Densest packings on the hcp lattice that avoid given separations

The infinite hcp lattice consists of the integer points (x, y, z) with x − y ≡ 0 mod 3 for even z and x − y ≡ 1 mod 3 for odd z, with metric R² = x² + xy + y² + 2z². Each site has an occupation n = 0 or 1. Pairs fall into symmetry classes, and no two particles may form a pair of an excluded class.

class | R² | example | pairs per site
3 | 8 | (0,0,0) to (0,0,2) | 1
4 | 9 | (0,0,0) to (2,1,1), Δz = ±1 | 6
4′ | 9 | (0,0,0) to (3,0,0), Δz = 0 | 3
5 | 11 | (0,0,0) to (1,1,2) | 6

Bound the greatest density θ of this hard-core gas, over all configurations, when the excluded classes are {3}, {3, 4}, {3, 4, 4′} or {3, 4, 4′, 5}.

An inequality that holds in every state of a small cluster can be averaged over all the cluster's symmetry images. That makes it a linear constraint on θ = ⟨n⟩ in any configuration, periodic or not. Below, a, b, c, … are the values on a cluster's sites, in order, and brackets give the classes of their pairs.

Excluding {3}.
On the pair a (0,0,0), b (0,0,2) [excluded], ⟨(1−a)(1−b)⟩ = 1 − 2θ ≥ 0. Hence θ ≤ 1/2.
With particles only where z ≡ 0, 3 mod 4 (4-site cell, space group P-3m1), θ = 1/2 is attained.

Excluding {3, 4}.
On the triangle a (0,0,0), b (2,1,1), c (0,0,2) [all pairs excluded], only one particle fits, so 1 − 3θ ≥ 0. Hence θ ≤ 1/3.
With particles only where z ≡ 0 mod 3 (6-site cell, space group P6₃/mmc), θ = 1/3 is attained.

Excluding {3, 4, 4′}.
On a (0,0,0), b (3,0,0), c (1,1,0), d (0,3,0), e (2,−2,1), f (4,0,1), g (−1,1,1), k (2,1,1), l (3,2,1), m (1,3,1), o (−1,4,1), p (2,4,1), r (0,0,2), s (3,0,2), t (1,1,2), u (0,3,2), add these lines, whose means follow the arrows:
  3m − (a + b + d + g + l + o + p + r + s + u) − 2(f + k) − 3(c + t) − 4e → −21θ
  2fl + lp − 3lm → 0, in a further class 1, with R² = 3
  ag + bk + do + gr + ks + ou − 3(dm + mu) → 0, in a further class 1′, with R² = 3
  ae + dk + er + ku − 2(bl + ls) → 0, in a further class 2, with R² = 6
  3ef + lo − fp − 3gm → 0, in a further class 6, with R² = 12
  bp + ps − (df + fu) → 0, in a further class 7, with R² = 15
Over 424 allowed states the least sum is −5, so 5 − 21θ ≥ 0. Hence θ ≤ 5/21.
With particles only at (0,0,0), (2,2,0), (0,2,1), (1,1,2), with periods (3,0,−2), (3,−3,2), (0,3,2) (18-site cell, space group R3m), θ = 2/9, which is 1/63 short.

Excluding {3, 4, 4′, 5}.
On a (1,0,−1), b (2,1,−1), c (0,2,−1), d (4,−2,0), e (2,−1,0), f (0,0,0), g (3,0,0), k (−2,1,0), l (1,1,0), m (−1,2,0), o (2,2,0), p (0,3,0), r (1,4,0), s (1,0,1), t (2,1,1), u (0,2,1), add:
  2l − 2(a + b + c + s + t + u) → −10θ
  2(ab + ac + bc + st + su + tu) − (de + dg + el + fk + fl + gl + km + lm + lo + lp + or + pr) → 0, in class 1
Over 358 allowed states the least sum is −2, so 1 − 5θ ≥ 0. Hence θ ≤ 1/5.
With particles only where x − y + 2z ≡ 0 mod 5 (10-site cell, space group C2/m), θ = 1/5 is attained.

excluded classes | sites in the largest cluster that the bound uses | upper bound | packing's density | gap relative to that density
{3} | 2 | 1/2 | 1/2 | 0
{3, 4} | 3 | 1/3 | 1/3 | 0
{3, 4, 4′} | 16 | 5/21 | 2/9 | 7.1%
{3, 4, 4′, 5} | 16 | 1/5 | 1/5 | 0